An octomino in the magnetic field B = 2.5

· · ■ ·
■ ■ ■ ■
■ ■ ■ ·

These unit squares have the origin at the picture's lower left corner. Bound the lowest eigenvalue λ₁ of the continuum (−i∇ − A)², with curl A = B and hard walls.

Bounds, including that on |A|, are rounded outwards (lower ones down, upper ones up). Percentages come from the printed bounds.

The flux is 2.5×8/2π = 3.18 quanta. Take A = B(−0.6y + 0.9, 0.4x − 0.6).

hull corner | A/B | squared
(0, 2) | (−0.3, −0.6) | 0.45
(0, 0) | (0.9, −0.6) | 1.17
(3, 0) | (0.9, 0.6) | 1.17
(4, 1) | (0.3, 1) | 1.09
(4, 2) | (−0.3, 1) | 1.09
(3, 3) | (−0.9, 0.6) | 1.17
(2, 3) | (−0.9, 0.2) | 0.85

So |A| ≤ 1.09B, and by the triangle inequality no √λₙ moves faster than 1.09 per unit of B. If the bound so carried for level n exceeds Ritz value n − 1, Lehmann–Goerisch restores tight lower bounds below n. Each step thus spends at least one level. At B = 0, where Lehmann–Goerisch starts the chain from Liu's bound on a higher level, 3.3669 ≤ λ₁ ≤ 3.3672. Each row carries one bound to the next field, checks it against the Ritz value below it, and encloses λ₁ there.

at the old B | new B | carried bound | Ritz | λ₁
λ₂₄ ≥ 48.98 | 0.02 | (√48.98 − 0.0218)² ≥ 48.67 | λ₂₃ ≤ 46.46 | 3.366 to 3.368
λ₂₃ ≥ 45.95 | 0.04 | (√45.95 − 0.0218)² ≥ 45.65 | λ₂₂ ≤ 44.28 | 3.367 to 3.368
λ₂₂ ≥ 43.84 | 0.06 | (√43.84 − 0.0218)² ≥ 43.55 | λ₂₁ ≤ 42.54 | 3.367 to 3.368
λ₁₉ ≥ 40.83 | 0.16 | (√40.83 − 0.109)² ≥ 39.44 | λ₁₈ ≤ 38.58 | 3.369 to 3.370
λ₁₇ ≥ 37.74 | 0.36 | (√37.74 − 0.218)² ≥ 35.10 | λ₁₆ ≤ 34.66 | 3.379 to 3.380
λ₁₆ ≥ 34.37 | 0.48 | (√34.37 − 0.1308)² ≥ 32.85 | λ₁₅ ≤ 32.35 | 3.388 to 3.389
λ₁₅ ≥ 32.04 | 0.62 | (√32.04 − 0.1526)² ≥ 30.33 | λ₁₄ ≤ 29.93 | 3.402 to 3.404
λ₁₄ ≥ 29.74 | 0.7 | (√29.74 − 0.0872)² ≥ 28.79 | λ₁₃ ≤ 28.44 | 3.412 to 3.413
λ₁₃ ≥ 28.18 | 0.9 | (√28.18 − 0.218)² ≥ 25.91 | λ₁₂ ≤ 25.52 | 3.442 to 3.443
λ₁₂ ≥ 25.35 | 0.94 | (√25.35 − 0.0436)² ≥ 24.91 | λ₁₁ ≤ 24.52 | 3.449 to 3.450
λ₁₁ ≥ 24.39 | 1.04 | (√24.39 − 0.109)² ≥ 23.32 | λ₁₀ ≤ 22.92 | 3.467 to 3.468
λ₁₀ ≥ 22.80 | 1.18 | (√22.80 − 0.1526)² ≥ 21.36 | λ₉ ≤ 21.09 | 3.496 to 3.497
λ₉ ≥ 21.03 | 1.5 | (√21.03 − 0.3488)² ≥ 17.95 | λ₈ ≤ 17.86 | 3.575 to 3.576
λ₈ ≥ 17.76 | 1.62 | (√17.76 − 0.1308)² ≥ 16.67 | λ₇ ≤ 16.42 | 3.609 to 3.611
λ₇ ≥ 16.40 | 1.82 | (√16.40 − 0.218)² ≥ 14.68 | λ₆ ≤ 14.48 | 3.672 to 3.674
λ₆ ≥ 14.37 | 1.96 | (√14.37 − 0.1526)² ≥ 13.23 | λ₅ ≤ 13.01 | 3.720 to 3.722
λ₅ ≥ 12.96 | 2.12 | (√12.96 − 0.1744)² ≥ 11.73 | λ₄ ≤ 11.62 | 3.779 to 3.781
λ₄ ≥ 11.57 | 2.5 | (√11.57 − 0.4142)² ≥ 8.923 | λ₃ ≤ 8.793 | 3.93684 to 3.93724

After 18 steps with 1236 quintic functions (13 s), 3.93684 ≤ λ₁ ≤ 3.93724, a width of 0.070% of the magnetic shift, which is about 3.93724 − 3.3669 = 0.57034. Also 5.983 ≤ λ₂ ≤ 5.986 and 8.717 ≤ λ₃ ≤ 8.793. The Landau bound λ₁ ≥ B reaches 63% of λ₁, and the diamagnetic bound, which is the field-free 3.3669, reaches 86%. Uncertified, the field-free state has the position covariance C ≈ [0.345, 0.036; 0.036, 0.148], so its shift B² det C/tr C ≈ 0.631 in the best linear gauge is 1.11 times the true one.